Twelve s and d bosons between the U(5), O(6) and SU(3) limits: the lowest L = 0 level

In the interacting boson model of a nucleus, twelve bosons occupy one s and five d states. With n_d the number of d bosons, d̃_m = (−1)^m d_(−m) and T_k = [d† × d̃] coupled to rank k,
H = 40 n_d − Q·Q, Q = d†s + s†d̃ − 0.6 (√7/2) T₂,
in units of the quadrupole strength. Bound E, the lowest energy with angular momentum L = 0.

After allowing for any numerical error, bounds are rounded outwards (lower ones down, upper ones up), and gaps come from the printed numbers. In the pair matrices, diagonal elements are rounded down, and the others away from zero.

Q = 0.4 Q′ + 0.6 Q″ mixes generators of O(6) and SU(3), so Q·Q = 0.4 Q′·Q′ + 0.6 Q″·Q″ − 0.42 T₂·T₂. In the labels σ of O(6) and τ of O(5), Q′·Q′ = σ(σ + 4) − τ(τ + 3), while Q″·Q″ = C/2 − 3L(L + 1)/8 with the SU(3) Casimir C = λ² + μ² + λμ + 3λ + 3μ, and T₂·T₂ = [4n_d(n_d + 5) − 4τ(τ + 3) + L(L + 1)]/14. So at L = 0, H = f − 0.4 σ(σ + 4) − 0.3 C, with f = 40.6 n_d + 0.12 n_d² + 0.28 τ(τ + 3), and E is at least the sum of the parts' minima. This L allows τ = 0, 3, 6, 9, 12 with n_d = τ, τ + 2, …, and f is least at n_d = 0, τ = 0. With σ ≤ 12 and C ≤ 24·27 (at λ = 24, μ = 0), E ≥ 0 − 76.8 − 194.4 ≥ −271.20. The first two parts both conserve τ, and together are tridiagonal in n_d, since σ(σ + 4) = 12·16 − P†P with P = d̃·d̃ − s². At τ = 0 the diagonal is (−24, 44.88, 121.12, 204.72, 295.68, 394, 499.68) and the off-diagonal −0.4·(√1320, √2520, √3024, √2640, √1560, √360), with no eigenvalue below −27.06. Next, τ = 3 has none below 76.79, τ = 6 none below 196.46 and τ = 9 none below 330.52, nor does the remaining τ. So E ≥ −27.06 − 194.4 ≥ −221.46.

H is also a sum over 66 pairs, once one-body terms are shared among 11 partners. On the pair states (s², d²) of spin 0, (sd, d²) of spin 2 and d² of spin 4, the pair Hamiltonian, rounded so that its lowest eigenvalues can only fall, is [−0.9091, −4.4722; −4.4722, 5.7163], [1.0336, 2.245; 2.245, 7.2463] and 6.6163, with lowest eigenvalues ≥ −3.1619, 0.3072 and 6.6163. So E ≥ 66·(−3.1619) ≥ −208.69. Fixing ⟨L·L⟩ = 0 gives −132.98. That optimum is no state, since its unrounded moments give ⟨|d†s − s†d̃|²⟩ ≈ −74 and ⟨T₃·T₃⟩ ≈ −7.1.

Squares of one-body operators can't be negative, so they can be subtracted from H first, as can any multiple of L·L, which vanishes in this sector. The best choice, rounded, is O₁†·O₁ + 0.8372 L·L, with O₁ = −0.49 d†s + 1.108 s†d̃ + 0.368 (√7/2) T₂. The pair matrices become [−1.1274, −2.0442; −2.0442, 14.1091], [−1.1331, 1.8196; 1.8196, 11.1915] and −1.3963, with lowest eigenvalues ≥ −1.3969, −1.3962 and −1.3963. So E ≥ 66·(−1.3969) ≥ −92.20. Unrounded, the bound is −92.19. Reoptimized, it falls to −108.62 without the squares of rank 2, while any other one kind can be left out to these digits.

The lowest L = 0 states of the three symmetry limits, and diagonalization (358 states), give upper bounds. The relaxations' moments are uncertified.
source | bound on E | ⟨n_d⟩ | ⟨n_d²⟩ | ⟨Q·Q⟩
U(5) vibrator | ≤ −59.99 | 0 | 0 | 60.00
O(6) γ-soft rotor | ≤ 1.26 | 5.08 | 29.19 | 201.82
SU(3) rotor | ≤ 57.92 | 7.65 | 61.46 | 248.17
diagonalization | ≤ −89.63 | 1.27 | 3.85 | 140.31
with squares (30 ms) | ≥ −92.19 | 1.48 | 4.67 | 151.33
pairs and L·L (30 ms) | ≥ −132.98 | 1.42 | 17.07 | 189.87
So −92.19 ≤ E ≤ −89.63, with the lower bound from the unrounded squares, which aren't printed. Relative to the quadrupole energy 140.31, the gaps are 129% for the separate Casimirs, 94% for the tridiagonal bound, 31% for pairs with ⟨L·L⟩ fixed and 1.8% with squares.

Two lower bounds and the upper bound, for even L up to 8:
L | tridiagonal | with squares | E ≤
0 | −221.46 | −92.19 | −89.63
2 | −187.20 | −87.15 | −73.09
4 | −148.98 | −75.31 | −50.32
6 | −106.90 | −56.57 | −21.79
8 | −61.03 | −30.90 | 11.94
E(2) − E(0) lies between 2.48 and 19.10, and the ratio [E(4) − E(0)]/[E(2) − E(0)] between 0.86 and 15.86.